Ising network of six spins with a uniform cavity mode

With Pauli matrices X, Y, Z, and no cut-off on the quanta, whose energy is the unit,
H = h + a†a + gV(a + a†), g = 0.3,
h = 0.5(X₁ + X₂ + X₃ + X₄ + X₅ + X₆) − 0.25(Z₁Z₂ + Z₁Z₃ + Z₁Z₆ + Z₂Z₃ + Z₂Z₄ + Z₂Z₆ + Z₃Z₄ + Z₃Z₅ + Z₄Z₅ + Z₅Z₆),
V = Z₁ + Z₂ + Z₃ + Z₄ + Z₅ + Z₆.
Enclose the lowest energy E.

Bounds are rounded outwards (lower ones down, upper ones up). Gaps come from the printed numbers.

h has the lowest level −3.525. With |A|² = A†A, dropping |a + gV|² leaves h − 0.09V² ≥ −6.182, where
V² = 6 + 2(Z₁Z₂ + Z₁Z₃ + Z₁Z₄ + Z₁Z₅ + Z₁Z₆ + Z₂Z₃ + Z₂Z₄ + Z₂Z₅ + Z₂Z₆ + Z₃Z₄ + Z₃Z₅ + Z₃Z₆ + Z₄Z₅ + Z₄Z₆ + Z₅Z₆).
The bound ignores the commutators
C = [h, V] = −i(Y₁ + Y₂ + Y₃ + Y₄ + Y₅ + Y₆),
D = [V, C] = −2(X₁ + X₂ + X₃ + X₄ + X₅ + X₆),
C†C = 6 + 2(Y₁Y₂ + Y₁Y₃ + Y₁Y₄ + Y₁Y₅ + Y₁Y₆ + Y₂Y₃ + Y₂Y₄ + Y₂Y₅ + Y₂Y₆ + Y₃Y₄ + Y₃Y₅ + Y₃Y₆ + Y₄Y₅ + Y₄Y₆ + Y₅Y₆).

Eigenstates have ⟨[H, Va]⟩ = ⟨(C − V)a − gV²⟩ = 0. Adding cg times this and its adjoint turns the square into |a + g(1 − c)V − gcC|², and leaves h − g²[(1 + c²)V² − c(1 − c)D + c²C†C]. Its lowest level, a lower bound on E for any c, is at least −6.177 at c = 0.02, −6.176 at 0.03, −6.175 at 0.05, −6.188 at 0.1 and −6.221 at 0.15 (near the best of eleven values tried, 10 ms in all). For c = 0.05 the operator is
h − 0.090225V² + 0.004275D − 0.000225C†C = −0.5427 + 0.49145(X₁ + X₂ + X₃ + X₄ + X₅ + X₆) − 0.00045(Y₁Y₂ + Y₁Y₃ + Y₁Y₄ + Y₁Y₅ + Y₁Y₆ + Y₂Y₃ + Y₂Y₄ + Y₂Y₅ + Y₂Y₆ + Y₃Y₄ + Y₃Y₅ + Y₃Y₆ + Y₄Y₅ + Y₄Y₆ + Y₅Y₆) − 0.43045(Z₁Z₂ + Z₁Z₃ + Z₁Z₆ + Z₂Z₃ + Z₂Z₄ + Z₂Z₆ + Z₃Z₄ + Z₃Z₅ + Z₄Z₅ + Z₅Z₆) − 0.18045(Z₁Z₄ + Z₁Z₅ + Z₂Z₅ + Z₃Z₆ + Z₄Z₆).

The adiabatic bound works with the coordinate q = (a + a†)/2 instead. The zero-point energy of an oscillator of frequency κ gives a†a ≥ (1 − κ²)q² − (1 − κ)/2, and what is left can be minimized at each q. The lowest level of h + 0.6qV is concave in q, so it lies above its chords, and its slope is at most 3.6 in size. At q = 0, ±0.4, …, ±2.4 it is at least −3.525, −4.644, −5.95, −7.301, −8.676, −10.067, −11.469. With κ = 0.1 the worst piece is −3.112 − 3.4775q + 0.99q² − 0.45, at q ≈ 1.756, so E ≥ −6.616. A finer and wider grid gives −6.615 at κ = 0.1, and a coherent state at q = 1.7 gives E ≤ −6.132.

Ritz gives −4.554 with 1 quantum, −5.182 with 2, −5.819 with 4, −6.126 with 8 and −6.1425128 with 16. From below, E ≥ x if every 64×64 pivot Fₙ = h + n − x − (n + 1)g²VFₙ₊₁⁻¹V is positive, where a completed square shows Fₙ ≥ n/2 for large n. With that and Ritz at 30 quanta, E is in [−6.1425132, −6.1425131] (0.1 s). Relative to the shift from h's level (≈ 2.62) the gaps are 1.5% (square), 1.2% (commutator) and 18% (adiabatic).

uncertified means | h | V² | D | C†C
lowest level at c = 0 | −3.18 | 33.30 | 3.62 | 5.27
at c = 0.05 | −3.17 | 33.41 | 3.54 | 5.31
Ritz state, with ⟨a†a⟩ ≈ 3.0 | −3.13 | 33.79 | 3.23 | 5.87

As g varies, with the lower bounds on the left:
g | square | commutator (c) | adiabatic (κ) | E | coherent state
0.075 | −3.651 | −3.648 (0.1) | −3.845 (0.65) | [−3.634, −3.633] | −3.576
0.15 | −4.079 | −4.072 (0.1) | −4.417 (0.3) | [−4.036, −4.035] | −4.003
0.225 | −4.907 | −4.900 (0.05) | −5.310 (0.15) | [−4.862, −4.861] | −4.847
0.3 | −6.182 | −6.175 (0.05) | −6.615 (0.1) | [−6.143, −6.142] | −6.132
0.45 | −10.054 | −10.049 (0.02) | −10.514 (0.05) | [−10.025, −10.024] | −10.019
0.6 | −15.630 | −15.627 (0.02) | −16.106 (0) | [−15.608, −15.607] | −15.598